The ⁶G terms of g⁵ with a reversed quadrupole force: a test of Hund's second rule by pair counting

Five electrons occupy the 18 states of one l = 4 shell, without spin–orbit coupling. With n_λ the number of pairs of orbital angular momentum λ,
H = 79 n₀ − 100 n₁ − 46 n₂ − 53 n₃ + 23 n₄ + 31 n₅ + 72 n₆ − 2 n₇ − 38 n₈,
scaled and rounded from Coulomb repulsion on a sphere's surface, with the monopole part dropped and the quadrupole part reversed. Bound E, the lowest of the two ⁶G terms, and compare it with the term that Hund's rules pick.

Bounds are rounded outwards (lower ones down, upper ones up), the certificate's collected terms down, and the distance to Hund's term down. Gaps and percentages come from the printed numbers.

Hund's term ⁶N occurs once and contains the determinant with m = 4, 3, 2, 1, 0 up. That has n₁ = 1/3, n₃ = 127/99, n₅ ≈ 2.91 and n₇ ≈ 5.48, so, from the unrounded numbers, E(⁶N) ≈ −22.19.

Minimizing ⟨H⟩ over mean n_λ ≥ 0, under conditions that every state obeys, bounds E from below. Of the 10 pairs, spin 5/2 makes Y = n₁ + n₃ + n₅ + n₇ = S(S + 1)/2 + 3·5·3/8 = 10 triplets. L = 4 fixes X = 2 n₁ + 6 n₂ + 12 n₃ + 20 n₄ + 30 n₅ + 42 n₆ + 56 n₇ + 72 n₈ at 20 + 5·3·20 = 320. So E ≥ −455.6, at n₁ = 40/9 and n₇ = 50/9. The squares of the charge and spin multipoles of rank k ≤ 8 can't be negative: G_k = 5 + 2 Σ R_k n_λ ≥ 0 and G′_k = 15 + 2 (Σ_(λ odd) − 3 Σ_(λ even)) R_k n_λ ≥ 0, with the 6j symbol R_k = 9(−1)^λ{4 4 λ; 4 4 k}. With v particles unpaired (the seniority), the quasi-spin Casimir gives n₀ = (5 − v)(15 − v)/36. Only v = 5 occurs here, so n₀ = 0.

Each step imposes the violated condition that raises the bound most. Bounds come from the unrounded minima.
1. G₃ = 5 − (770 n₀ + 539 n₁ + 167 n₂ − 191 n₃ − 365 n₄ − 245 n₅ + 119 n₆ + 392 n₇ − 196 n₈)/385 is −6.88 there. Imposing G₃ ≥ 0 gives E ≥ −346.9, at n₁ ≈ 1.37, n₃ ≈ 3.77 and n₇ ≈ 4.86. In its place, G₈ (which was −2.1) would give −378.7.
2. G₄ = 5 + (2002 n₀ + 1001 n₁ − 299 n₂ − 949 n₃ − 467 n₄ + 581 n₅ + 721 n₆ − 784 n₇ + 196 n₈)/1001 is −1.0 there. Imposing G₄ ≥ 0 gives E ≥ −322.8, at n₁ = 23/15, n₃ ≈ 3.29, n₅ ≈ 0.470 and n₇ ≈ 4.70.
Now all 16 hold. For a certificate, subtract the conditions with rounded multipliers, collect terms, and give all 10 pairs the lowest coefficient:
H ≥ H − 37.04 G₃ − 23.95 G₄ − 153.5 (Y − 10) − 2.344 (X − 320)
≥ 1980.130 + 105.180 n₀ − 230.282 n₁ − 36.844 n₂ − 230.298 n₃ − 47.823 n₄ − 230.292 n₅ − 32.250 n₆ − 230.293 n₇ − 230.315 n₈
≥ 1980.130 − 10·230.315 ≥ −323.1. The unrounded certificate, which isn't printed, proves the stronger −322.8.

The best ⁶G vector in 8 determinants, with n_λ ≈ 0, 1.24, 0, 2.62, 0, 2.21, 0, 3.92, 0, gives E ≤ −202.5. Its excess of 120.6 over −323.1 comes from the certificate's terms (multiplier times value in the unrounded state), led by 37.04·1.97 for G₃ (61%) and 23.95·1.97 for G₄ (39%). The linear program (4 ms) leaves a gap of 67% of 180.3, that vector's distance to ⁶N. For O cubic in the fermion operators, O†O + OO† ≥ 0 has no three-body part. These T1 and T2 conditions (0.1 s) raise the bound to −240.8 (gap 21%).
So −218.7 ≤ E − E(⁶N) ≤ −180.3, with the lower bound from the run with T1 and T2, whose own certificate isn't printed. The trial state proves that ⁶N isn't the ground term.

Lower and upper bounds on the lowest term of each of these types, measured from ⁶N:
term | how many | linear program | + T1, T2 | at most
⁶S | 1 | −347.6 | −259.3 | −224.6
⁶D | 2 | −333.6 | −249.2 | −216.2
⁶F | 1 | −319.5 | −236.1 | −112.6
⁶G | 2 | −300.7 | −218.7 | −180.3
⁶H | 1 | −277.3 | −196.9 | −141.8
⁶I | 2 | −249.2 | −170.8 | −148.3
⁶K | 1 | −216.4 | −140.3 | −29.7
⁶L | 1 | −178.9 | −105.4 | −81.8